Temple–Kato bounds from the top down for a hindered plane rotor

(a) A plane rotor has H = −d²/dθ² + V with V = (1/2) cos 2θ, on 2π-periodic functions and in units of its rotational constant. E₀ < E₁ < … are its levels among states even in θ. Starting from a crude lower bound on E₂, enclose E₁ and then E₀.
(b) As in (a), with V = cos 2θ.

Bounds are rounded outwards (lower ones down, upper ones up), and energy variances are rounded up. Gaps and percentages come from the rounded numbers as printed.

(a) With c = cos θ ∈ [−1, 1], V = c² − 1/2.

Without V, level n is n². Since
  V + 1/2 = c² ≥ 0
min–max gives E₂ ≥ 4 − 1/2 = 7/2.

Write η for a state's mean energy and σ² for its variance. For χ = c − c³/8, (H − 1)χ = −c⁵/8 + c³/16 + c/4. Averaging over the normalized measure, ⟨cⁿ⁺²⟩/⟨cⁿ⟩ = (n + 1)/(n + 2) and odd moments vanish, so ⟨c²⟩ = 1/2, ⟨c⁴⟩ = 3/8, ⟨c⁶⟩ = 5/16, ⟨c⁸⟩ = 35/128 and ⟨c¹⁰⟩ = 63/256. Then
  ‖χ‖² = ⟨c⁶/64 − c⁴/4 + c²⟩ = 5/1024 − 3/32 + 1/2 = 421/1024
  (χ, (H − 1)χ) = ⟨c⁸/64 − 17c⁶/128 + c⁴/32 + c²/4⟩ = 35/8192 − 85/2048 + 3/256 + 1/8 = 815/8192
  ‖(H − 1)χ‖² = ⟨c¹⁰/64 − c⁸/64 − 15c⁶/256 + c⁴/32 + c²/16⟩ = 63/16384 − 35/8192 − 75/4096 + 3/256 + 1/32 = 397/16384
so η₁ = 1 + (815/8192)/(421/1024) = 4183/3368 and σ₁² = (397/16384)/(421/1024) − (815/3368)² < 0.000382. As (H − E₁)(H − 7/2) ≥ 0, E₁ ≥ 4183/3368 − 0.000382/(7/2 − 4183/3368) > 1.24181.

Now E₁ ≥ 6/5 serves in Temple's inequality for the lowest level. For ψ = 1 − 5c²/24, Hψ = −5c⁴/24 + 13c²/48 − 1/12. With the same moments,
  ‖ψ‖² = ⟨25c⁴/576 − 5c²/12 + 1⟩ = 25/1536 − 5/24 + 1 = 1241/1536
  (ψ, Hψ) = ⟨25c⁶/576 − 305c⁴/1152 + 83c²/288 − 1/12⟩ = 125/9216 − 305/3072 + 83/576 − 1/12 = −115/4608
  ‖Hψ‖² = ⟨25c⁸/576 − 65c⁶/576 + 83c⁴/768 − 13c²/288 + 1/144⟩ = 875/73728 − 325/9216 + 83/2048 − 13/576 + 1/144 = 37/24576
so η = (−115/4608)/(1241/1536) = −115/3723 and σ² = (37/24576)/(1241/1536) − (115/3723)² < 0.00091. Thus E₀ ≥ −115/3723 − 0.00091/(6/5 + 115/3723) > −0.03163.

Since E₀ ≤ −115/3723, also (H + 115/3723)(H − E₁) ≥ 0, and χ gives Kato's E₁ ≤ 4183/3368 + 0.000382/(4183/3368 + 115/3723) < 1.24229.

So −0.03163 ≤ E₀ ≤ −0.03088, a gap of 0.16% of the zero-point energy (0.469). Numerically (uncertified) E₀ ≈ −0.031039. On the same scale the lower bound misses it by 0.13%, and the upper by 0.034%. The interval 1.24181 ≤ E₁ ≤ 1.24229, around the numerical 1.241941, is 0.038% of the numerical spacing.

(b) With c = cos θ ∈ [−1, 1], V = 2c² − 1.

Without V, level n is n². Since
  V + 1 = 2c² ≥ 0
min–max gives E₂ ≥ 4 − 1 = 3.

For χ = c − 7c³/30, (H − 1)χ = −7c⁵/15 + 11c³/30 + 2c/5. Averaging over the normalized measure, ⟨cⁿ⁺²⟩/⟨cⁿ⟩ = (n + 1)/(n + 2) and odd moments vanish, so ⟨c²⟩ = 1/2, ⟨c⁴⟩ = 3/8, ⟨c⁶⟩ = 5/16, ⟨c⁸⟩ = 35/128 and ⟨c¹⁰⟩ = 63/256. Then
  ‖χ‖² = ⟨49c⁶/900 − 7c⁴/15 + c²⟩ = 49/2880 − 7/40 + 1/2 = 197/576
  (χ, (H − 1)χ) = ⟨49c⁸/450 − 497c⁶/900 + 41c⁴/150 + 2c²/5⟩ = 343/11520 − 497/2880 + 41/400 + 1/5 = 9199/57600
  ‖(H − 1)χ‖² = ⟨49c¹⁰/225 − 77c⁸/225 − 43c⁶/180 + 22c⁴/75 + 4c²/25⟩ = 343/6400 − 539/5760 − 43/576 + 11/100 + 2/25 = 1447/19200
so η₁ = 1 + (9199/57600)/(197/576) = 28899/19700 and σ₁² = (1447/19200)/(197/576) − (9199/19700)² < 0.00231. As (H − E₁)(H − 3) ≥ 0, E₁ ≥ 28899/19700 − 0.00231/(3 − 28899/19700) > 1.46544.

Now E₁ ≥ 17/12 serves in Temple's inequality for the lowest level. For ψ = 1 − 2c²/5, Hψ = −4c⁴/5 + 4c²/5 − 1/5. With the same moments,
  ‖ψ‖² = ⟨4c⁴/25 − 4c²/5 + 1⟩ = 3/50 − 2/5 + 1 = 33/50
  (ψ, Hψ) = ⟨8c⁶/25 − 28c⁴/25 + 22c²/25 − 1/5⟩ = 1/10 − 21/50 + 11/25 − 1/5 = −2/25
  ‖Hψ‖² = ⟨16c⁸/25 − 32c⁶/25 + 24c⁴/25 − 8c²/25 + 1/25⟩ = 7/40 − 2/5 + 9/25 − 4/25 + 1/25 = 3/200
so η = (−2/25)/(33/50) = −4/33 and σ² = (3/200)/(33/50) − (4/33)² = 35/4356. Thus E₀ ≥ −4/33 − (35/4356)/(17/12 + 4/33) = −11/87 > −0.12644.

Since E₀ ≤ −4/33, also (H + 4/33)(H − E₁) ≥ 0, and χ gives Kato's E₁ ≤ 28899/19700 + 0.00231/(28899/19700 + 4/33) < 1.46841.

So −0.12644 ≤ E₀ ≤ −0.12121, a gap of 0.60% of the zero-point energy (0.878). Numerically (uncertified) E₀ ≈ −0.121766. On the same scale the lower bound misses it by 0.53%, and the upper by 0.063%. The interval 1.46544 ≤ E₁ ≤ 1.46841, around the numerical 1.466767, is 0.19% of the numerical spacing.